Enclosing the natural occupation numbers of 1,4-dioxin

1,4-Dioxin, C₄H₄O₂, is the planar ring O–CH–CH–O–CH–CH, numbered 1 to 6 in that order. The ring atoms lie on a circle in the yz plane, with z pointing from its centre to O1 and numbers increasing from +z towards +y, and outside bonds are radial. Its bonds, and their symmetric copies, are O1–C2 = 1.37, C2–C3 = 1.34 and C–H = 1.09 Å. Ĥ is the Coulomb Hamiltonian of 8 π electrons (36 more are frozen) in 6 orbitals: π₁² π₂² π₃² π₄² of Hartree–Fock (RHF) in cc-pVDZ, and the 2 virtual π combinations closest to the STO-3G space. Its rounded integrals define a finite-basis problem, not the continuum one. Energies are in mEh, with totals counted from E(RHF) = −303.454 Eh. The Fock levels are π₁ −643 (30% each on O1 and O4), π₂ −576 (43% each on O1 and O4), π₃ −397, π₄ −287 (20% each on O1 and O4), π₅ 248 and π₆ 340. Percentages are uncertified weights of orbitals on atoms and, below, of vectors in excitations i → a of the RHF determinant (only the largest are listed).

ψ is the lowest of 33 ¹Ag states (in D₂h), and n₁ ≥ … ≥ n₆ are the eigenvalues of its spin-summed one-electron density matrix. Given sharp floors L under its energy and β under the next level, bound them from the energies E and occupations of trial states φ: the normalized Møller–Plesset wavefunctions through a given order. Bounds are rounded outwards. Widths are taken from the printed bounds; other table entries, intermediate steps and diagnostics use unrounded values.

As an exception, sums of occupations come from their rounded bounds. The margin (±) from Weyl's inequality is rounded up.

The second ¹Ag level (44% π₄² → π₅²), rounded down, is β = 343. A verified Cholesky factorization of Ĥ − β plus a rank-one term proves that only ψ lies below it (this step needs the whole matrix, and is not timed below). A converged Temple bound gives L ≈ −54.337. By Eckart, the angle between φ and ψ has sin²θ ≤ (E − L)/(β − L). Half of any orbital's occupation is a probability, sin²α, and no measurement separates two states by more than their angle, so α moves by at most θ. By min–max this holds for each n_k.

Order 2 lies 2.2971 above L, so θ ≤ arcsin √(2.2971/397.337) ≈ 0.07611. Its n₅ = 0.0493 has α = 0.1576, so ψ's lies between 2 sin²(0.1576 − θ) and 2 sin²(0.1576 + θ), in [0.013, 0.108]. Its n₄ = 1.9550 has α = 1.4202, so ψ's lies between 2 sin²(1.4202 − θ) and 2 sin²(1.4202 + θ), in [1.898, 1.989]. Weyl's inequality with the trace distance gives only n₅ = 0.0493 ± 0.153, which does not even prove it positive. The last column divides by the uncertified true n₅ = 0.0769.
φ | dimension | ms to find φ | E − L | θ ≤ | true θ (uncertified) | n₄ of φ | of ψ | n₅ of φ | of ψ | width/n₅
RHF | 1 | <0.1 | 54.3 | 0.379 | 0.27 | 2 | [1.726, 2] | 0 | [0, 0.274] | 3.6
order 1 | 16 | 0.2 | 10.7 | 0.165 | 0.12 | 1.9781 | [1.858, 2] | 0.0237 | [0, 0.147] | 1.9
order 2 | 33 | 0.3 | 2.30 | 0.0762 | 0.056 | 1.9550 | [1.898, 1.989] | 0.0493 | [0.013, 0.108] | 1.2
order 3 | 33 | 0.3 | 0.520 | 0.0362 | 0.026 | 1.9413 | [1.914, 1.964] | 0.0641 | [0.041, 0.093] | 0.68
order 4 | 33 | 0.4 | 0.116 | 0.0172 | 0.012 | 1.9344 | [1.921, 1.947] | 0.0714 | [0.059, 0.085] | 0.34
order 6 | 33 | 0.5 | 0.00479 | 0.00348 | 0.0022 | 1.9299 | [1.9272, 1.9324] | 0.0761 | [0.0734, 0.0789] | 0.072
order 8 | 33 | 0.6 | 0.000136 | 0.000585 | 0.00033 | 1.9291 | [1.92869, 1.92956] | 0.0769 | [0.07641, 0.07731] | 0.012

With order 8's θ ≤ 0.000585:
occupation | φ's natural orbital | in φ | α | in ψ
n₁ | 100% π₂ | 1.99917 | 1.55037 | [1.999117, 1.999213]
n₂ | 87% π₁ | 1.99818 | 1.54060 | [1.99810, 1.99825]
n₃ | 100% π₃ | 1.93242 | 1.38593 | [1.93200, 1.93285]
n₄ | 87% π₄ | 1.92912 | 1.38142 | [1.92869, 1.92956]
n₅ | 100% π₅ | 0.07686 | 0.19731 | [0.07641, 0.07731]
n₆ | 100% π₆ | 0.06425 | 0.18021 | [0.06383, 0.06467]

The weak occupations, from n₅ on, add up to [0.1402, 0.1420], while 8 less the others gives [0.1401, 0.1421]. Between 0.02 and 1.98, a common rule for choosing active orbitals, lie n₃ to n₆, and provably no others. Lowering L by 0.1 would widen n₅ to [0.065, 0.090], by 1 to [0.043, 0.120] and by 10 to [0.003, 0.242].